4 to 32 fermions held together by an exponential well

N identical fermions move in the three-dimensional continuum at zero total momentum, with H = Σpᵢ²/2m + Σv(rᵢⱼ) over all pairs and v(r) = −4 exp(−r). Units are ħ = m = 1. They have three spin states. Bound the bottom E of the spectrum when these hold 2 + 1 + 1, 5 + 5 + 4, 7 + 4 + 3 or 20 + 10 + 2 particles.

Bounds are rounded outwards (lower ones down, upper ones up), with each boson energy in the summary rounded up. Gaps come from the printed numbers.

Pairs. At zero total momentum H is the sum over pairs of ap² + v with a = 2/N (Hall–Post), so an even pair is above that operator's lowest even level, and an odd pair above its lowest odd one (0 if there is none). Even pairs outnumber odd ones by at most Σ(column − row) over the Young diagram whose columns are the spin populations.
Stars. H is also half the sum, over each choice of a central particle, of the others moving independently around it in ap² + v with a = 1/(N − 1) (Lévy-Leblond). They must fill its levels by Pauli's rule. Let Fₙ be the sum of the lowest n states; labels such as 1p count the levels within a partial wave. A spin state with n particles then contributes [(N − n)Fₙ + nFₙ₋₁]/2.
Upper bounds come from determinants of oscillator orbitals, the lowest being exp(−r²/2s), filled in the order x, y, z, xx, xy, xz, yy, …. With Q quanta, their internal kinetic energy is (Q + (3/2)(N − 1))/2s, and their potential energy is a sum of Talmi integrals Iₖ, the means of v in the densities r²ᵏ exp(−r²/2s). As v is concave in r², any tangent α + λr² lies above it, and that solvable problem bounds E from the same side (envelope theory).

N = 2 + 1 + 1. At a = 1/2 the even and odd levels are at least −0.7287 and −0.0379. The diagram gives 2, so at least 2 of the 6 pairs are odd, and E ≥ 4 × (−0.7287) + 2 × (−0.0379) ≥ −2.991. At a = 1/3 the lowest states are at or above −0.9923 (1s) and −0.2290 (1p ×3), so E ≥ F₂ + 4 F₁ = 1 × (−1.2213) + 4 × (−0.9923) ≥ −5.191. The determinant has Q = 1 and ⟨H⟩ = 2.75/s + 4I₀ + 2I₁. At s = 0.744, I₀, I₁, … ≈ −1.1774, −0.75194, so ⟨H⟩ ≈ 3.6962 − 6.2135 and E ≤ −2.517. The tangent at r = 1.62 has α ≈ −1.4328 and λ ≈ 0.24432, so E ≤ 6α + 5.5√(8λ) ≤ −0.907.

N = 5 + 5 + 4. At a = 1/7 the even and odd levels are at least −1.538 and −0.770. The diagram gives −13, so at least 52 of the 91 pairs are odd, and E ≥ 39 × (−1.538) + 52 × (−0.770) ≥ −100.1. At a = 1/13 the lowest states are at or above −1.905 (1s), −1.193 (1p ×3) and −0.857 (2s), so E ≥ 9 F₅ + 10 F₄ + 2 F₃ = 9 × (−6.341) + 10 × (−5.484) + 2 × (−4.291) ≥ −120.5. The determinant has Q = 13 and ⟨H⟩ = 16.25/s + (1833/64)I₀ + (715/16)I₁ + (267/32)I₂ + (123/16)I₃ + (105/64)I₄. At s = 0.263, I₀, I₁, … ≈ −1.867, −1.426, −1.148, −0.9529, −0.8074, so ⟨H⟩ ≈ 61.8 − 135.4 and E ≤ −73.6. The tangent at r = 1.11 has α ≈ −2.050 and λ ≈ 0.5938, so E ≤ 91α + 32.5√(28λ) ≤ −54.0.

N = 7 + 4 + 3. At a = 1/7 the even and odd levels are at least −1.538 and −0.770. The diagram gives −20, so on average at least 55.5 of the 91 pairs are odd, and E ≥ 35.5 × (−1.538) + 55.5 × (−0.770) ≥ −97.4. At a = 1/13 the lowest states are at or above −1.905 (1s), −1.193 (1p ×3), −0.857 (2s) and −0.684 (1d ×5), so E ≥ 3.5 F₇ + 3.5 F₆ + 5 F₄ + 7.5 F₃ + 1.5 F₂ = 3.5 × (−7.709) + 3.5 × (−7.025) + 5 × (−5.484) + 7.5 × (−4.291) + 1.5 × (−3.098) ≥ −115.9. The determinant has Q = 14 and ⟨H⟩ = 16.75/s + (415/16)I₀ + (747/16)I₁ + (61/16)I₂ + (233/16)I₃. At s = 0.272, I₀, I₁, … ≈ −1.8447, −1.4025, −1.1251, −0.93097, so ⟨H⟩ ≈ 61.58 − 131.17 and E ≤ −69.5. The tangent at r = 1.14 has α ≈ −2.008 and λ ≈ 0.5611, so E ≤ 91α + 33.5√(28λ) ≤ −49.9.

N = 20 + 10 + 2. At a = 1/16 the even and odd levels are at least −2.020 and −1.331. The diagram gives −222, so at least 359 of the 496 pairs are odd, and E ≥ 137 × (−2.020) + 359 × (−1.331) ≥ −755. At a = 1/31 the lowest states are at or above −2.356 (1s), −1.751 (1p ×3), −1.421 (2s), −1.286 (1d ×5), −1.056 (2p ×3) and −0.914 (1f ×7), so E ≥ 6 F₂₀ + 10 F₁₉ + 11 F₁₀ + 5 F₉ + 15 F₂ + F₁ = 6 × (−25.026) + 10 × (−24.112) + 11 × (−15.460) + 5 × (−14.174) + 15 × (−4.107) + 1 × (−2.356) ≥ −697. The determinant has Q = 61 and ⟨H⟩ = 53.75/s + (8915/128)I₀ + (34513/128)I₁ − (10025/64)I₂ + (23625/64)I₃ − (24465/128)I₄ + (17325/128)I₅. At s = 0.159, I₀, I₁, … ≈ −2.191, −1.776, −1.500, −1.298, −1.141, −1.014, so ⟨H⟩ ≈ 338.1 − 794.8 and E ≤ −456. The tangent at r = 1.01 has α ≈ −2.193 and λ ≈ 0.7212, so E ≤ 496α + 107.5√(64λ) ≤ −357.

Summary. The first bound puts every pair in the even level. The gap is between the best lower bound and the upper one, relative to the size of the lower bound.
N | no Pauli rule | parity | stars | upper bound | gap
2 + 1 + 1 | −4.373 | −2.991 | −5.191 | −2.517 | 16% (parity)
5 + 5 + 4 | −140.0 | −100.1 | −120.5 | −73.6 | 26% (parity)
7 + 4 + 3 | −140.0 | −97.4 | −115.9 | −69.5 | 29% (parity)
20 + 10 + 2 | −1002 | −755 | −697 | −456 | 35% (stars)
Subtracting the energy of a Gaussian state of as many bosons proves that antisymmetry costs at least −2.991 + 4.155 = 1.164 for N = 4, −100.1 + 138.2 = 38.1 for N = 5 + 5 + 4, −97.4 + 138.2 = 40.8 for N = 7 + 4 + 3 and −697 + 995 = 298 for N = 32.